The ground-state spin of Ni₁₂ as an icosahedron

All 12 sites are Ni²⁺ (s = 1). H = Σ J Sᵢ·Sⱼ over 30 bonds (model values, cm⁻¹):
J = 12 on the path 1–2–…–12, 1–3, 1–6, 1–10, 1–12, 2–4, 2–9, 2–10, 3–5, 3–6, 4–8, 4–9, 5–7, 5–8, 6–12, 7–11, 7–12, 8–11, 9–11, 10–12
Without diagonalizing, which total spin from 0 to 12 has the least energy E(S)? M is the total Sᶻ.

Bounds are rounded outwards (lower ones down, upper ones up) unless marked “about”. Differences and the percentage come from the printed bounds.

Lieb–Mattis fails on the loop 1–2–3–1, with its 3 antiferromagnetic bonds. A best collinear state turns 2, 3, 6, 7, 8, 10 down and frustrates 10 bonds, for an energy −360 + 2×120 = −120 and |M| = 0. A matrix-product state certifies E(0) ≤ −222.73. Any sector with a lower bound above that is out.

Split H − 60M into solvable pieces and their symmetry images, whose minima add up to a lower bound. S(A) sums the spins on the sites A. M′ is a piece's own M:
  3 S(1,2,3)² − 12M′ is least at spin 1: 3×2 − 12×1 = −6 [20 images]
Bonds in several pieces get their full J: 2×6 = 12 on 1–2 (and bonds equivalent by symmetry). The pieces' fields total 5×12 = 60 on every site. Subtract the squares' s(s+1) terms, 360. The sum is −20×6 − 360 = −480, so at M = S, E(S) ≥ −480 + 60S. That reaches −222.73 at S ≈ 4.29, and excludes S ≥ 5.

A moment bound minimizes ⟨H⟩ requiring only ⟨O†O⟩ ≥ 0 for spin polynomials O of a given degree (at degree 3, scalars and vectors on connected sites), and that S² acts as S(S+1) in the moments used. Optimality adds two facts about a sector's lowest state: ⟨[H, Sᵢ·Sⱼ×Sₖ]⟩ = 0, and ⟨[O, [H, O]]⟩ ≥ 0 for O = Σ c Sᵢ·Sⱼ. Certified bounds on E(S) (costs are for S = 0), with a dash where one wasn't run:
S | multiplets | degree 1 (3 moments, <0.1 s) ≥ | degree 2 (39, <0.1 s) ≥ | + optimality (39, 0.1 s) ≥ | + degree 3 (310, 1 s) ≥ | trial ≤
0 | 4213 | −322.00 | −236.65 | −234.82 | −229.04 | −222.73
1 | 11,298 | −314.76 | −229.01 | −227.29 | −222.27 | −214.07
2 | 15,026 | −300.29 | −213.73 | – | – | –
3 | 14,938 | −278.58 | −190.78 | – | – | –
4 | 12,078 | −249.64 | −160.19 | – | – | –
The spins not listed are already excluded.

Degree 1 removes none; degree 2 removes S = 2, 3 and 4; optimality removes none; degree 3 removes S = 1. E(0) is enclosed to 6.31 cm⁻¹ (2.8% of 222.73). So the ground state has S = 0, as the collinear state suggests. The lowest level of another spin lies between −222.27 + 222.73 = 0.46 and −214.07 + 229.04 = 14.97 cm⁻¹ higher. In H − hM, no higher spin crosses before h = 0.46 cm⁻¹, about 0.49 T at g = 2 (0.9337 cm⁻¹ per tesla).

Uncertified, symmetrized ⟨Sᵢ·Sⱼ⟩ at S = 0 in the last relaxation (trial state in brackets), for one bond of each symmetry class: −0.64 (−0.62) on 1–2.